Seven quantum particles joined as a network of 11 bonds: bounds from springs

Seven distinguishable particles of mass 1 move in the three-dimensional continuum at zero total momentum. They are bonded along 12, 13, 15, 16, 23, 25, 34, 36, 47, 56, 67, and H = Σpᵢ²/2mᵢ + Σ_bonds v(r), with ħ = 1. Bound the ground-state energy E for v = √r and v = r.

Bounds are rounded outwards (lower ones down, upper ones up), and the constants in their formulas in the safe direction. Percentages come from the printed numbers.

If the kinetic energy is at least Σap², with each p conjugate to its bond, then E is at least the sum of the lowest levels e(a) of ap² + v. The naive split divides each particle's 1/2m equally among its bonds. Any springs kr²/2 on the bonds give a split that wastes nothing: if their ground state has ⟨r²⟩ = (3/2)D on a bond, then a = kD²/2 and p = Σₗ⟨rₗ·r⟩pₗ/⟨r²⟩ (optimized Hall–Post). In the tables D, a and e are rounded down in turn, and sums count each bond of a row. For k = 1 the normal modes' z = ω² solve (z³ − 10z² + 29z − 21)(z³ − 12z² + 45z − 53) = 0, and are 1.09, 2.47, 3.65, 3.71, 5.20, 5.88, so Σω = ΣD ≈ 11.16.
bonds | naive a | D | a
12, 15 | 1/8 + 1/6 = 7/24 | 0.958362 | 0.459228
13, 16 | 1/8 + 1/8 = 1/4 | 0.924583 | 0.427426
23, 56 | 1/6 + 1/8 = 7/24 | 0.993137 | 0.493160
25 | 1/6 + 1/6 = 1/3 | 1.021234 | 0.521459
34, 67 | 1/8 + 1/4 = 3/8 | 1.130212 | 0.638689
36 | 1/8 + 1/8 = 1/4 | 0.934285 | 0.436444
47 | 1/4 + 1/4 = 1/2 | 1.188877 | 0.706714

For v = √r, scaling gives e(a) ≥ 1.83339 a^(1/5). The best springs obey k ∝ 1/D^(3/4), solved by iteration (0.06 s) and rounded.
bond | naive e | e at k = 1 | tuned k | D | a | e
12 (×2) | 1.432 | 1.56913 | 0.97 | 0.97758 | 0.46349 | 1.57203
13 (×2) | 1.389 | 1.54677 | 1 | 0.93713 | 0.43910 | 1.55513
23 (×2) | 1.432 | 1.59166 | 0.94 | 1.02140 | 0.49033 | 1.58983
25 | 1.471 | 1.60952 | 0.91 | 1.05757 | 0.50889 | 1.60169
34 (×2) | 1.506 | 1.67614 | 0.81 | 1.24592 | 0.62868 | 1.67086
36 | 1.389 | 1.55324 | 0.98 | 0.95929 | 0.45091 | 1.56340
47 | 1.596 | 1.71042 | 0.76 | 1.34572 | 0.68816 | 1.70134
Summing over bonds gives E ≥ 15.974 (naive), 17.64058 (k = 1) and 17.64213 (tuned k). Parabolas α + 0.219 kr²/2 that touch v lie above it, so envelope theory gives Σα + (3/2)Σω ≤ 11.202 + 15.953 × √0.219, and E ≤ 18.668. A Gaussian with variances sD has ⟨H⟩ ≤ 3.9881/s + 13.765 s^(1/4), so E ≤ 17.722 at s = 1.13. Write it as exp(−ρ²/4s). Any function of this hyperradius ρ sees at most −0.88625∇² + 6.7534 √ρ in 18 dimensions, the operator that reproduces those terms, so E ≤ 17.705.
Thus 17.64213 ≤ E ≤ 17.705. Relative to the best upper bound, the three splits fall short by 9.8%, 0.36% and 0.36%, and the envelope misses by 5.4%. Tuning the springs closes 2% of the gap left at k = 1.

For v = r, scaling gives e(a) ≥ 2.3381 a^(1/3). The best springs obey k ∝ 1/√D, solved by iteration (0.06 s) and rounded.
bond | naive e | e at k = 1 | tuned k | D | a | e
12 (×2) | 1.550 | 1.80387 | 0.98 | 0.970275 | 0.461302 | 1.80658
13 (×2) | 1.472 | 1.76123 | 1 | 0.932454 | 0.434735 | 1.77121
23 (×2) | 1.550 | 1.84725 | 0.96 | 1.010900 | 0.490521 | 1.84394
25 | 1.621 | 1.88192 | 0.95 | 1.042123 | 0.515859 | 1.87516
34 (×2) | 1.686 | 2.01353 | 0.88 | 1.198666 | 0.632192 | 2.00668
36 | 1.472 | 1.77353 | 0.99 | 0.949343 | 0.446119 | 1.78654
47 | 1.855 | 2.08262 | 0.85 | 1.279972 | 0.696289 | 2.07233
Summing over bonds gives E ≥ 17.464 (naive), 20.58983 (k = 1) and 20.59085 (tuned k). Parabolas α + 0.8 kr²/2 that touch v lie above it, so envelope theory gives Σα + (3/2)Σω ≤ 7.273 + 16.253 × √0.8, and E ≤ 21.811. A Gaussian with variances sD has ⟨H⟩ ≤ 4.0632/s + 17.918 √s, so E ≤ 20.650 at s = 0.59. Functions of its hyperradius see at most −0.90294∇² + 4.2824 ρ in 18 dimensions, so E ≤ 20.638.
Thus 20.59085 ≤ E ≤ 20.638. Relative to the best upper bound, the three splits fall short by 15%, 0.23% and 0.23%, and the envelope misses by 5.7%. Tuning the springs closes 2% of the gap left at k = 1.